Binary alloy on the ABC-stacked triangular lattice, with V₁, V₂, V₃ and V₅

The infinite ABC-stacked triangular lattice consists of the integer points (x, y, z) with x − y ≡ z mod 3, with metric R² = x² + xy + y² + 4z². Each site has an occupation n = 0 or 1, and H = Σ V nᵢnⱼ, counting each pair once, with couplings labelled by symmetry class. A solute atom has n = 1, and a host atom n = 0.

class | R² | example | pairs per site
1 | 3 | (0,0,0) to (1,1,0) | 3
2 | 5 | (0,0,0) to (1,0,1) | 3
3 | 8 | (0,0,0) to (0,2,1) | 3
5 | 11 | (0,0,0) to (2,1,1) | 6

Bound the least energy per site E₀ at each concentration θ from 0 to 1/2, for (V₁, V₂, V₃, V₅) = (5, 2, −1, 1), (10, 2, −1, 1) and (12, 7, 7, −3).

With spatial averages θ = ⟨n⟩ and P = ⟨nᵢnⱼ⟩, the energy per site is E = 3V₁P₁ + 3V₂P₂ + 3V₃P₃ + 6V₅P₅. An inequality that holds in every state of a small cluster can be averaged over all the cluster's symmetry images. That makes it a linear constraint on these moments in any configuration, periodic or not. Below, a, b, c, … are the values on a cluster's sites, in order, and brackets give the classes of their pairs. Coexisting domains of two structures attain the chord between their points (θ, E). Kanamori's method proves a chord to be E₀ by writing E minus the chord as a sum of nonnegative terms.

For (5, 2, −1, 1), E = 15P₁ + 6P₂ − 3P₃ + 6P₅. A search of periodic cells suggests these structures, with moments (θ, P₁, P₂, P₃, P₅):
I: the pure host; (0, 0, 0, 0, 0); E = 0
II: solute atoms only at (0,0,0), with periods (2,0,−1), (2,−2,1), (0,2,1) (4-site cell, space group R-3m); (1/4, 0, 0, 1/4, 0); E = −3/4
III: solute atoms only where y ≡ 0 mod 2 (2-site cell, space group P2/m); (1/2, 1/6, 1/6, 1/2, 1/6); E = 3

On the pair a (0,0,0), b (0,2,1) [in class 3], L₁ = ⟨b(1−a)⟩ = θ − P₃ ≥ 0.
Chord I–II is exact, as E + 3θ = 3L₁ + 15P₁ + 6P₂ + 6P₅ ≥ 0.
On the right triangle a (0,0,0), b (2,1,1), c (0,2,1) [bc in class 1; ac in 3; ab in 5], the integer N = b+c−a has ⟨N⟩ = θ and ⟨N²⟩ = 3θ + 2P₁ − 2P₃ − 2P₅, so N(N−1) ≥ 0 gives L₂ = θ + P₁ − P₃ − P₅ ≥ 0.
On the parallelogram a (0,0,0), b (1,1,0), c (0,−1,1), d (1,0,1) [ab, cd in 1; ac, ad, bd in 2; bc in 5], N = a+b+c+d has ⟨N⟩ = 4θ and ⟨N²⟩ = 4θ + 4P₁ + 6P₂ + 2P₅, so (N−1)(N−2) ≥ 0 gives L₃ = 1 − 4θ + 2P₁ + 3P₂ + P₅ ≥ 0.
On the tetrahedron a (0,0,0), b (1,1,0), c (−1,2,0), d (0,−1,1) [ab, ac, bc in 1; ad in 2; bd, cd in 5], N = a+b+c+d has ⟨N⟩ = 4θ and ⟨N²⟩ = 4θ + 6P₁ + 2P₂ + 4P₅, so (N−1)(N−2) ≥ 0 gives L₄ = 1 − 4θ + 3P₁ + P₂ + 2P₅ ≥ 0.
Chord II–III is exact, as E − (15θ − 9/2) = (3/4)L₁ + (9/4)L₂ + (3/4)L₃ + (15/4)L₄ ≥ 0.

The formation energies E − 24θ are −27/4 (II) and −9 (III). A linear program at fixed θ also bounds E₀, starting from the range that the one-site moment leaves each term alone (Fréchet's inequalities). The table gives its bound at the θ of II and III as larger clusters are admitted, and the worst gap there, relative to the 3 by which III beats a random arrangement with the same θ, which has E = 6.

θ | 1/4 | 1/2 | gap
each term alone (Fréchet) | −3/4 | −3/2 | 150%
plus L on ≤ 3 sites | −3/4 | −3/2 | 150%
plus L on ≤ 4 sites | −3/4 | 3 | 0

For (10, 2, −1, 1), E = 30P₁ + 6P₂ − 3P₃ + 6P₅. The candidates are:
I: θ = 0, E = 0
II: θ = 1/4, E = −3/4
IV: solute atoms only where y ≡ 0 mod 3 (3-site cell, space group C2/m); (1/3, 0, 1/9, 1/9, 1/9); E = 1
III: θ = 1/2, E = 11/2

Chord I–II is exact, as E + 3θ = 3L₁ + 30P₁ + 6P₂ + 6P₅ ≥ 0.
On the tetrahedron a (2,−1,0), b (0,0,0), c (1,1,0), d (1,0,1) [ab, ac, bc in 1; ad, bd, cd in 2], N = a+b+c+d has ⟨N⟩ = 4θ and ⟨N²⟩ = 4θ + 6P₁ + 6P₂, so (N−1)(N−2) ≥ 0 gives L₅ = 1 − 4θ + 3P₁ + 3P₂ ≥ 0.
On a (2,−1,0), b (0,0,0), c (1,1,0), d (2,1,1), e (0,2,1) [ab, ac, bc, de in 1; cd, ce in 2; ad, be in 3; ae, bd in 5], N = a+b+c−d−e has ⟨N⟩ = θ and ⟨N²⟩ = 5θ + 8P₁ − 4P₂ − 4P₃ − 4P₅, so N(N−1) ≥ 0 gives L₆ = θ + 2P₁ − P₂ − P₃ − P₅ ≥ 0.
Chord II–IV is exact, as E − (21θ − 6) = (9/2)L₄ + (3/2)L₅ + 3L₆ + 6P₁ ≥ 0.
On (2,−1,0), (0,0,0), (1,1,0) [all pairs in class 1], (a+b+c−1)(a+b+c−2) ≥ 0 gives L₇ = 1 − 3θ + 3P₁ ≥ 0.
Chord IV–III is exact, as E − (27θ − 8) = (9/2)L₄ + (3/2)L₅ + 3L₆ + 2L₇ ≥ 0.
The formation energies E − 39θ are −21/2 (II), −12 (IV) and −14 (III). At θ = 1/2 the linear program's bound, with Fréchet's inequalities always kept, drops from 11/2 to 29/6 without L₄ and 19/4 without L₇. No other single L matters there.

For (12, 7, 7, −3), E = 36P₁ + 21P₂ + 21P₃ − 18P₅. The candidates are:
I: θ = 0, E = 0
V: solute atoms only where 7x + 2y − z ≡ 0 mod 18 (6-site cell, space group P-1); (1/6, 0, 0, 0, 1/12); E = −3/2
VI: solute atoms only where 7x + 2y − z ≡ 0, 6 mod 18 (6-site cell, space group P-1); (1/3, 1/18, 1/9, 0, 7/36); E = 5/6
VII: solute atoms only where x + z ≡ 0 mod 2 (2-site cell, space group C2/m); (1/2, 1/6, 1/3, 0, 1/3); E = 7

On (0,0,0), (−1,2,0), (2,1,1) [ab in 1; ac, bc in 5], (a+b−c)(a+b−c−1) ≥ 0 gives L₈ = θ + P₁ − 2P₅ ≥ 0.
Chord I–V is exact, as E + 9θ = 9L₈ + 27P₁ + 21P₂ + 21P₃ ≥ 0.
On the sites of L₄, N = a+b+c−d has ⟨N⟩ = 2θ and ⟨N²⟩ = 4θ + 6P₁ − 2P₂ − 4P₅, so N(N−1) ≥ 0 gives L₉ = θ + 3P₁ − P₂ − 2P₅ ≥ 0.
On the octahedron a (0,0,0), b (1,1,0), c (−1,2,0), d (1,0,1), e (−1,1,1), f (0,2,1) [ab, ac, bc, de, df, ef in 1; ad, ae, bd, bf, ce, cf in 2; af, be, cd in 3], N = a+b+c+d+e+f has ⟨N⟩ = 6θ and ⟨N²⟩ = 6θ + 12P₁ + 12P₂ + 6P₃, so (N−1)(N−2) ≥ 0 gives L₁₀ = 1 − 6θ + 6P₁ + 6P₂ + 3P₃ ≥ 0.
Chord V–VI is exact, as E − (14θ − 23/6) = 7L₈ + 2L₉ + (23/6)L₁₀ + (19/2)P₃ ≥ 0.
On the sites of L₁₀, N = a+b+c+d+e+f has ⟨N⟩ = 6θ and ⟨N²⟩ = 6θ + 12P₁ + 12P₂ + 6P₃, so (N−2)(N−3) ≥ 0 gives L₁₁ = 1 − 4θ + 2P₁ + 2P₂ + P₃ ≥ 0.
Chord VI–VII is exact, as E − (37θ − 23/2) = 7L₈ + 2L₉ + (23/2)L₁₁ + (19/2)P₃ ≥ 0.
The formation energies E − 60θ are −23/2 (V), −115/6 (VI) and −23 (VII). At θ = 1/2 the linear program's bound drops from 7 to 21/4 without L₈ and 7/2 without L₁₁. No other single L matters there.

The searches whose results were kept took 0.7 s.